Free energy of the hard-core lattice gas on the square lattice with two types of bond

The infinite square lattice has a site at each integer (x,y). Sites that differ by (1,0) share a bond of type 1, and those that differ by (0,1) share a bond of type 2. Each site holds n = 0 or 1 particles. The Boltzmann weight has a factor (1 − nᵢnⱼ) for each bond of type 1, 2^(nᵢnⱼ) for each bond of type 2 and 2^nᵢ for each site. Bound κ = lim Z^(1/N), where Z sums these weights on a rectangle of N sites with free boundaries. The free energy per site is −kT ln κ.

Bounds are rounded outwards (lower ones down, upper ones up), and the gaps between them come from the printed numbers.

Let λₙ and μₙ be the growth factors of Z per row on an open strip and on a cylinder, with rows of n sites along y. Building Z column by column instead uses a matrix S that is symmetric, because the weights are mirror symmetric. It is also positive semidefinite, by Schur's product theorem, since the matrix of weights along a bond of a row is. Rayleigh's principle for S, with half of a strip as trial vector, gives κ^(n−m) ≥ λₙ/λₘ for any m < n, and tr Sⁿ gives κⁿ ≤ μₙ (Calkin–Wilf).

Each growth factor is the top eigenvalue of a transfer matrix T. Rows equivalent under spatial symmetry form one class. Entry (i, j) sums the weights of all rows of class j that can follow one of class i. Rows that are forbidden, or that nothing can follow, are left out.

Strip of 1, on 0, 1: T = [1 2; 1 0], so λ₁ = 2.
Strip of 2, on 00, 01, 11: T = [1 4 8; 1 2 0; 1 0 0] has the characteristic factor x³ − 3x² − 10x + 16, so λ₂ ≈ 4.4406.
Cylinder of 2, joined both ways round, on 00, 01, 11: T = [1 4 16; 1 2 0; 1 0 0] has the characteristic factor x³ − 3x² − 18x + 32, so μ₂ ≈ 5.2645.
Strip of 3, on 000, 001, 010, 011, 101, 111: T = [1 4 2 16 4 32; 1 2 2 8 0 0; 1 4 0 0 4 0; 1 2 0 0 0 0; 1 0 2 0 0 0; 1 0 0 0 0 0] maps (49, 19, 16, 9, 8, 5) to (493, 191, 157, 87, 81, 49), so 87/9 ≤ λ₃ ≤ 81/8. Numerically, λ₃ ≈ 9.9373.
Cylinder of 3, on 000, 001, 011, 111: T = [1 6 24 64; 1 4 8 0; 1 2 0 0; 1 0 0 0] maps (23, 6, 3, 2) to (259, 71, 35, 23), so 259/23 ≤ μ₃ ≤ 71/6. Numerically, μ₃ ≈ 11.490.
Strip of 4, on 0000, 0001, 0010, 0011, 0101, 0110, 0111, 1001, 1011, 1111: T = [1 4 4 16 8 8 64 4 32 128; 1 2 4 8 4 8 32 0 0 0; 1 4 2 8 4 0 0 4 16 0; 1 2 2 8 0 0 0 0 0 0; 1 2 2 0 4 0 0 0 0 0; 1 4 0 0 0 0 0 4 0 0; 1 2 0 0 0 0 0 0 0 0; 1 0 4 0 0 8 0 0 0 0; 1 0 2 0 0 0 0 0 0 0; 1 0 0 0 0 0 0 0 0 0] maps (178, 68, 54, 30, 23, 25, 14, 27, 13, 8) to (3974, 1510, 1206, 662, 514, 558, 314, 594, 286, 178), so 594/27 ≤ λ₄ ≤ 314/14. Numerically, λ₄ ≈ 22.258.
Cylinder of 4, on 0000, 0001, 0011, 0101, 0111, 1111: T = [1 8 32 8 128 256; 1 6 16 4 32 0; 1 4 8 0 0 0; 1 4 0 4 0 0; 1 2 0 0 0 0; 1 0 0 0 0 0] maps (281, 75, 33, 27, 17, 11) to (7145, 1911, 845, 689, 431, 281), so 431/17 ≤ μ₄ ≤ 845/33. Numerically, μ₄ ≈ 25.471.
Cylinder of 5, on 00000, 00001, 00011, 00101, 00111, 01011, 01111, 11111: T = [1 10 40 20 160 80 640 1024; 1 8 24 12 64 32 128 0; 1 6 16 4 32 0 0 0; 1 6 8 8 0 16 0 0; 1 4 8 0 0 0 0 0; 1 4 0 4 0 0 0 0; 1 2 0 0 0 0 0 0; 1 0 0 0 0 0 0 0] maps (113, 30, 13, 10, 6, 5, 3, 2) to (6461, 1713, 733, 557, 337, 273, 173, 113), so 273/5 ≤ μ₅ ≤ 173/3. Numerically, μ₅ ≈ 56.773.

Each eigenvalue lies between a Rayleigh quotient and the largest ratio (Tv)ᵢ/vᵢ of a positive vector (Collatz–Wielandt), and what follows uses those enclosures unrounded, or the exact values. The table skips some odd n, takes the best m, and gives the least gap so far in ln κ over the estimated entropy, Δ ≈ 0.38 per site.
n | m | κ ≥ | κ ≤ | gap/Δ | time
2 | 1 | 2.2202 | 2.2945 | 8.7% | <0.01 s
3 | 2 | 2.2378 | 2.2566 | 2.2% | <0.01 s
4 | 3 | 2.2398 | 2.2466 | 0.80% | <0.01 s
5 | 4 | 2.2401 | 2.2430 | 0.34% | <0.01 s
6 | 5 | 2.2402 | 2.2416 | 0.16% | <0.01 s
8 | 7 | 2.24027 | 2.24060 | 0.039% | <0.01 s
10 | 9 | 2.240278 | 2.240366 | 0.010% | 0.01 s
12 | 11 | 2.240278 | 2.240304 | 0.0031% | 0.05 s
14 | 13 | 2.2402782 | 2.2402862 | 0.00094% | 0.2 s
16 | 15 | 2.2402782 | 2.2402808 | 0.00031% | 0.8 s

Strips and cylinders with rows along x give 2.223 ≤ κ ≤ 2.245 up to n = 10.

Altogether 0.8066000 ≤ ln κ ≤ 0.8066013. With all weights raised to the powers 1 ∓ 0.005, μ₁₆ gives κ ≤ 2.2354962 and κ ≤ 2.2450910. As ln κ is convex in that power, chords to κ ≥ 2.2402782 bound its slope, the mean log weight per site: 0.4273 ≤ ⟨ln w⟩ ≤ 0.4293. So the entropy has 0.3773 ≤ ln κ − ⟨ln w⟩ ≤ 0.3794.